Local energies for two electrons on a graph of five sites and five bonds

The bonds ⟨ij⟩ are 1–2, 2–3, 2–4, 3–4, 4–5. An up and a down electron hop with amplitude −t, and have energy U on the same site and V on bonded sites. Enclose the lowest eigenvalue E₀ for
  (a) t = 3; U = 2; V = 1
  (b) t = 1; U = −8; V = −2
  (c) t = 3; U = −8; V = 2

Bounds are rounded outwards (lower ones down, upper ones up). Percentages come from the rounded numbers as printed.

(a) Let ψ depend on the particles' sites, in the order named. No off-diagonal element is positive, so by Perron–Frobenius some ground state is nonnegative and has every symmetry. Up to the site permutation (1 5)(2 4), and exchanging the electrons, the amplitudes (with their weights) are ψ₁ on [1,1] (2), ψ₂ on [1,2] (4), ψ₃ on [1,3] (4), ψ₄ on [1,4] (4), ψ₅ on [1,5] (2), ψ₆ on [2,2] (2), ψ₇ on [2,3] (4), ψ₈ on [2,4] (2), ψ₉ on [3,3] (1). The weight w counts the configurations that share an amplitude. H is symmetric for the squared norm Σ wψ², and ⟨H⟩ = Σ wψ(Hψ)/Σ wψ². On the amplitudes, H acts as
  (Hψ)₁ = 2ψ₁ − 6ψ₂
  (Hψ)₂ = −3ψ₁ + ψ₂ − 3ψ₃ − 3ψ₄ − 3ψ₆
  (Hψ)₃ = −3ψ₂ − 3ψ₄ − 3ψ₇
  (Hψ)₄ = −3ψ₂ − 3ψ₃ − 3ψ₅ − 3ψ₈
  (Hψ)₅ = −6ψ₄
  (Hψ)₆ = −6ψ₂ + 2ψ₆ − 6ψ₇ − 6ψ₈
  (Hψ)₇ = −3ψ₃ − 3ψ₆ − 2ψ₇ − 3ψ₈ − 3ψ₉
  (Hψ)₈ = −6ψ₄ − 6ψ₆ − 6ψ₇ + ψ₈
  (Hψ)₉ = −12ψ₇ + 2ψ₉
The row sums are −4, −11, −9, −12, −6, −16, −14, −17, −10, so E₀ ≥ −17 (Gershgorin).

For any positive ψ, the lowest level is a weighted average of the entry-by-entry ratios Hψ/ψ, as the overlap of ψ with that nonnegative ground state shows. So the least ratio is a lower bound (Barta), while ⟨H⟩ is an upper bound. ψ = (1, 2, 2, 2, 1, 4, 4, 4, 3) gives Hψ = (−10, −25, −24, −27, −12, −52, −47, −56, −42), with ratios −10, −12.5, −12, −13.5, −12, −13, −11.75, −14, −14. The least gives E₀ ≥ −14, and ⟨H⟩ = (−20 − 200 − 192 − 216 − 24 − 416 − 752 − 448 − 126)/(2 + 16 + 16 + 16 + 2 + 32 + 64 + 32 + 9) = −38/3 ≤ −12.6666.

ψ = (3, 6, 6, 7, 4, 12, 11, 13, 9) gives Hψ = (−30, −78, −72, −87, −42, −156, −142, −167, −114), with ratios of about −10, −13, −12, −12.43, −10.5, −13, −12.91, −12.85, −12.67. The least gives E₀ ≥ −13, and ⟨H⟩ = (−180 − 1872 − 1728 − 2436 − 336 − 3744 − 6248 − 4342 − 1026)/(18 + 144 + 144 + 196 + 32 + 288 + 484 + 338 + 81) = −7304/575 ≤ −12.7026.

Hence −13 ≤ E₀ ≤ −12.7026, a gap of 2.3% of the trial energy's depth below the best unsymmetrized configuration (at 0). Numerically (uncertified) E₀ ≈ −12.7268, so the lower bound has 92% of the slack.

(b) Now
  (Hψ)₁ = −8ψ₁ − 2ψ₂
  (Hψ)₂ = −ψ₁ − 2ψ₂ − ψ₃ − ψ₄ − ψ₆
  (Hψ)₃ = −ψ₂ − ψ₄ − ψ₇
  (Hψ)₄ = −ψ₂ − ψ₃ − ψ₅ − ψ₈
  (Hψ)₅ = −2ψ₄
  (Hψ)₆ = −2ψ₂ − 8ψ₆ − 2ψ₇ − 2ψ₈
  (Hψ)₇ = −ψ₃ − ψ₆ − 3ψ₇ − ψ₈ − ψ₉
  (Hψ)₈ = −2ψ₄ − 2ψ₆ − 2ψ₇ − 2ψ₈
  (Hψ)₉ = −4ψ₇ − 8ψ₉
The row sums are −10, −6, −3, −4, −2, −14, −7, −8, −12, so E₀ ≥ −14.

ψ = (1, 1, 1, 1, 1, 5, 2, 2, 4) gives Hψ = (−10, −10, −4, −5, −2, −50, −18, −20, −40), with ratios −10, −10, −4, −5, −2, −10, −9, −10, −10. The least gives E₀ ≥ −10, and ⟨H⟩ = (−20 − 40 − 16 − 20 − 4 − 500 − 144 − 80 − 160)/(2 + 4 + 4 + 4 + 2 + 50 + 16 + 8 + 16) = −492/53 ≤ −9.2830.

ψ = (5, 4, 2, 2, 1, 19, 6, 7, 13) gives Hψ = (−48, −36, −12, −14, −4, −186, −59, −68, −128), with ratios of about −9.6, −9, −6, −7, −4, −9.79, −9.83, −9.71, −9.85. The least gives E₀ ≥ −128/13 ≥ −9.8462, and ⟨H⟩ = (−480 − 576 − 96 − 112 − 8 − 7068 − 1416 − 952 − 1664)/(50 + 64 + 16 + 16 + 2 + 722 + 144 + 98 + 169) = −4124/427 ≤ −9.6580.

Hence −9.8462 ≤ E₀ ≤ −9.6580, a gap of 11% of the trial energy's depth below the best unsymmetrized configuration (at −8). Numerically E₀ ≈ −9.7098, so the lower bound has 72% of the slack.

(c) Now
  (Hψ)₁ = −8ψ₁ − 6ψ₂
  (Hψ)₂ = −3ψ₁ + 2ψ₂ − 3ψ₃ − 3ψ₄ − 3ψ₆
  (Hψ)₃ = −3ψ₂ − 3ψ₄ − 3ψ₇
  (Hψ)₄ = −3ψ₂ − 3ψ₃ − 3ψ₅ − 3ψ₈
  (Hψ)₅ = −6ψ₄
  (Hψ)₆ = −6ψ₂ − 8ψ₆ − 6ψ₇ − 6ψ₈
  (Hψ)₇ = −3ψ₃ − 3ψ₆ − ψ₇ − 3ψ₈ − 3ψ₉
  (Hψ)₈ = −6ψ₄ − 6ψ₆ − 6ψ₇ + 2ψ₈
  (Hψ)₉ = −12ψ₇ − 8ψ₉
The row sums are −14, −10, −9, −12, −6, −26, −13, −16, −20, so E₀ ≥ −26.

ψ = (2, 2, 2, 2, 1, 6, 3, 4, 4) gives Hψ = (−28, −32, −21, −27, −12, −102, −51, −58, −68), with ratios −14, −16, −10.5, −13.5, −12, −17, −17, −14.5, −17. The least gives E₀ ≥ −17, and ⟨H⟩ = (−112 − 256 − 168 − 216 − 24 − 1224 − 612 − 464 − 272)/(8 + 16 + 16 + 16 + 2 + 72 + 36 + 32 + 16) = −1674/107 ≤ −15.6448.

ψ = (5, 6, 4, 5, 2, 20, 10, 12, 15) gives Hψ = (−76, −90, −63, −72, −30, −328, −163, −186, −240), with ratios −15.2, −15, −15.75, −14.4, −15, −16.4, −16.3, −15.5, −16. The least gives E₀ ≥ −82/5 = −16.4, and ⟨H⟩ = (−760 − 2160 − 1008 − 1440 − 120 − 13120 − 6520 − 4464 − 3600)/(50 + 144 + 64 + 100 + 8 + 800 + 400 + 288 + 225) = −3688/231 ≤ −15.9653.

Hence −16.4 ≤ E₀ ≤ −15.9653, a gap of 5.5% of the trial energy's depth below the best unsymmetrized configuration (at −8). Numerically E₀ ≈ −15.9968, so the lower bound has 93% of the slack.